A one-dimensional mixture of one Bose gas and three Fermi gases with contact repulsion

Spinless particles fill an infinite line, with ħ = 1, total density 1 and pair potentials λc δ(x − x′). We bound the ground-state energy per particle, E, at λ = 0.05, 0.2, 1 and 2.

Species | Density | Mass | c with A | c with B | c with C | c with D
A (boson) | 0.2 | 1 | 3 | 4 | 0 | 3
B (fermion) | 0.2 | 1 | 4 | – | 3 | 3
C (fermion) | 0.2 | 1 | 0 | 3 | – | 4
D (fermion) | 0.4 | 1 | 3 | 3 | 4 | –

Bounds on E and e(γ) are rounded outwards (lower ones down, upper ones up). Gaps come from the printed numbers.

A Lieb–Liniger gas of density n, inverse mass μ and coupling g has the energy density μn³e(γ)/2, with γ = g/(μn). Here e rises from γ at weak coupling to π²/3, and is enclosed from its integral equation, at the unrounded γ. The lowest state of any symmetry is bosonic, so this is a lower bound for any set of species that share μ and g. Split H into such pieces, where the μ's of those that hold a species add to at most its 1/mass, and the g's of those that hold a pair to at most its λc. The pieces' energies add to a lower bound. Like fermions never meet, so their coupling counts as ∞.

λ | Piece | n | μ | g | γ | e(γ) ≥ | Energy
0.05 | ABD | 0.8 | 0.075 | 0.15 | 2.50 | 1.21172 | 0.023265
0.05 | BC | 0.4 | 0.087 | 0.15 | 4.31 | 1.64604 | 0.004583
0.05 | CD | 0.6 | 0.055 | 0.2 | 6.06 | 1.92672 | 0.011445
0.05 | B | 0.2 | 0.838 | ∞ | ∞ | 3.28986 | 0.011028
0.05 | C | 0.2 | 0.858 | ∞ | ∞ | 3.28986 | 0.011291
0.05 | D | 0.4 | 0.87 | ∞ | ∞ | 3.28986 | 0.091590
So E ≥ 0.1532. Unused coupling: AB 0.05.
0.2 | ABD | 0.8 | 0.3 | 0.6 | 2.50 | 1.211 | 0.0930
0.2 | BC | 0.4 | 0.35 | 0.6 | 4.29 | 1.641 | 0.0184
0.2 | CD | 0.6 | 0.22 | 0.8 | 6.06 | 1.926 | 0.0458
0.2 | B | 0.2 | 0.35 | ∞ | ∞ | 3.289 | 0.0046
0.2 | C | 0.2 | 0.43 | ∞ | ∞ | 3.289 | 0.0057
0.2 | D | 0.4 | 0.48 | ∞ | ∞ | 3.289 | 0.0505
So E ≥ 0.218. Unused coupling: AB 0.2.
1 | ABD | 0.8 | 0.62 | 2.92 | 5.89 | 1.903 | 0.3020
1 | BCD | 0.8 | 0.016 | 0.0766 | 5.98 | 1.916 | 0.0078
1 | BC | 0.4 | 0.36 | 2.9234 | 20.3 | 2.731 | 0.0315
1 | CD | 0.6 | 0.36 | 3.9234 | 18.2 | 2.676 | 0.1040
1 | A | 0.2 | 0.38 | 0.08 | 1.05 | 0.6646 | 0.0010
1 | B | 0.2 | 0.004 | ∞ | ∞ | 3.289 | 0.0001
1 | C | 0.2 | 0.264 | ∞ | ∞ | 3.289 | 0.0035
1 | D | 0.4 | 0.004 | ∞ | ∞ | 3.289 | 0.0004
So E ≥ 0.450. Unused coupling: AB 1.08, AD 0.08, BD 0.0034.
2 | ABD | 0.8 | 0.76 | 5.6 | 9.21 | 2.251 | 0.4380
2 | BCD | 0.8 | 0.056 | 0.4 | 8.93 | 2.228 | 0.0319
2 | BC | 0.4 | 0.184 | 5.56 | 75.5 | 3.122 | 0.0184
2 | CD | 0.6 | 0.184 | 7.56 | 68.5 | 3.105 | 0.0617
2 | A | 0.2 | 0.24 | 0.4 | 8.33 | 2.177 | 0.0021
2 | C | 0.2 | 0.576 | ∞ | ∞ | 3.289 | 0.0076
So E ≥ 0.559. Unused coupling: AB 2.4, AD 0.4, BC 0.04, CD 0.04.

From above, a group of species shares one Lieb–Liniger wavefunction, with μ averaged over its particles and g over its pairs. Groups that overlap are independent, and add the mean field λc n n′ for each two of their species. Separate domains divide the line; n is then the density inside one, and its energy is weighted by its share.

λ | Group | Domain (share) | n | μ | g | γ | e(γ) ≤ | Energy
0.05 | A | 1 (1) | 0.2 | 1 | 0.15 | 0.750 | 0.5103 | 0.00204
0.05 | B | 1 (1) | 0.2 | 1 | ∞ | ∞ | 3.290 | 0.01316
0.05 | C | 1 (1) | 0.2 | 1 | ∞ | ∞ | 3.290 | 0.01316
0.05 | D | 1 (1) | 0.4 | 1 | ∞ | ∞ | 3.290 | 0.10528
Mean field adds 0.05400, so E ≤ 0.1877.
0.2 | A | 1 (1) | 0.2 | 1 | 0.6 | 3.00 | 1.353 | 0.0054
0.2 | B | 1 (1) | 0.2 | 1 | ∞ | ∞ | 3.290 | 0.0132
0.2 | C | 1 (1) | 0.2 | 1 | ∞ | ∞ | 3.290 | 0.0132
0.2 | D | 1 (1) | 0.4 | 1 | ∞ | ∞ | 3.290 | 0.1053
Mean field adds 0.2160, so E ≤ 0.354.
1 | A | 1 (0.31) | 20/31 | 1 | 3 | 4.65 | 1.709 | 0.0711
1 | C | 1 (0.31) | 20/31 | 1 | ∞ | ∞ | 3.290 | 0.1369
1 | B | 2 (0.69) | 20/69 | 1 | ∞ | ∞ | 3.290 | 0.0276
1 | D | 2 (0.69) | 40/69 | 1 | ∞ | ∞ | 3.290 | 0.2211
Mean field adds 0.3478, so E ≤ 0.805.
2 | A | 1 (0.28) | 5/7 | 1 | 6 | 8.40 | 2.184 | 0.1114
2 | C | 1 (0.28) | 5/7 | 1 | ∞ | ∞ | 3.290 | 0.1679
2 | B | 2 (0.24) | 5/6 | 1 | ∞ | ∞ | 3.290 | 0.2285
2 | D | 3 (0.48) | 5/6 | 1 | ∞ | ∞ | 3.290 | 0.4569
So E ≤ 0.965.

Method | λ = 0.05 | λ = 0.2 | λ = 1 | λ = 2
E ≥, pieces of one species (0.09 s per λ) | 0.1336 | 0.137 | 0.141 | 0.143
E ≥, pieces of up to two species (0.08 s) | 0.1468 | 0.192 | 0.336 | 0.381
E ≥, pieces of up to three species (0.1 s) | 0.1532 | 0.218 | 0.450 | 0.559
E ≥, pieces of up to four species (0.1 s) | 0.1532 | 0.218 | 0.450 | 0.559
E ≤, all independent | 0.1877 | 0.354 | 1.222 | 2.304
E ≤, one group | 1.6450 | 1.645 | 1.645 | 1.645
E ≤, all apart | 0.9835 | 1.115 | 1.358 | 1.465
E ≤, best grouping | 0.1877 | 0.354 | 0.805 | 0.965
best gap/upper bound | 18% | 38% | 44% | 42%